Onsager's bound for 53 line charges in an anisotropic harmonic trap

53 classical line charges (or point vortices) move in a plane: 40 of kind A (charge q = 1), 10 of kind B (charge q = 8) and 3 of kind C (charge q = 13). A pair at distance r has the energy −qq′ ln r, and the trap gives each particle q(2x² + 3y²)/2. Enclose the lowest energy E₀.

Bounds are rounded outwards (lower ones down, upper ones up). Gaps come from the printed bounds, and shares of the gap are rounded so that they add up.

Onsager's idea is to smear each charge over a disc of radius a. By Newton's theorem that can only lower the repulsions, and it adds the self-energy q²(1/8 − ½ ln a). The result is a charged fluid, whose energy is convex in its density, so it can't lie below the fluid's equilibrium.

The fluid. A uniform ellipse with charge Q = 159 and semi-axes X, Y has the inner field 2Q(x/X, y/Y)/(X + Y). To cancel the trap it needs X(X + Y) = 159 and Y(X + Y) = 106. So (X + Y)² = 265, X = 9.7673 and Y = 6.5115. Its energy is Q²[3/8 − ½ ln((X + Y)/2)] = 25281[3/8 − ¼ ln(265/4)] = −17023.19.

Smearing also raises a particle's trap energy by (5/8)qa². The two costs are least at a² = (2/5)q, when the disc has the fluid's density, and then total q²(3/8 − ½ ln a). The table uses the unrounded a.
kind | a | cost each | cost in all
A | 0.6325 | 0.60407 | 24.16
B | 1.7889 | 5.38959 | 53.90
C | 2.2804 | −6.28083 | −18.84
Subtracting 59.22 gives E₀ ≥ −17082.41.

The best of 300 numerical descents gives −17082.41 ≤ E₀ ≤ −17081.25. Smearing adds 118.7 to each of its second moments Σqx², which the table compares with the fluid's.
axis | fluid's edge | farthest particle | fluid's moment | crystal's | smeared crystal's
x | 9.77 | 9.19 | 3792 | 3673 | 3792
y | 6.51 | 5.99 | 1685 | 1567 | 1686

Overlapping discs account for 10.0% of the gap (uncertified, from unrounded values): 36 AA pairs within 1.26, the closest at 1.01 (2.4%); 40 AB pairs within 2.42, the closest at 2.17 (3.0%); 17 AC pairs within 2.91, the closest at 2.66 (1.6%); 10 BB pairs within 3.58, the closest at 3.30 (1.6%) and 6 BC pairs within 4.07, the closest at 3.84 (1.4%). The rest is the smeared crystal's energy above the fluid's. Relative to Σq² = 1187, the gap is 0.098%. Other shapes, each at its best size, do no better:
smearing | lower bound | gap
hollow rings | −17139.8 | 4.9%
Gaussian clouds | −17105.4 | 2.0%
discs of one radius, 1.728 | −17143.7 | 5.3%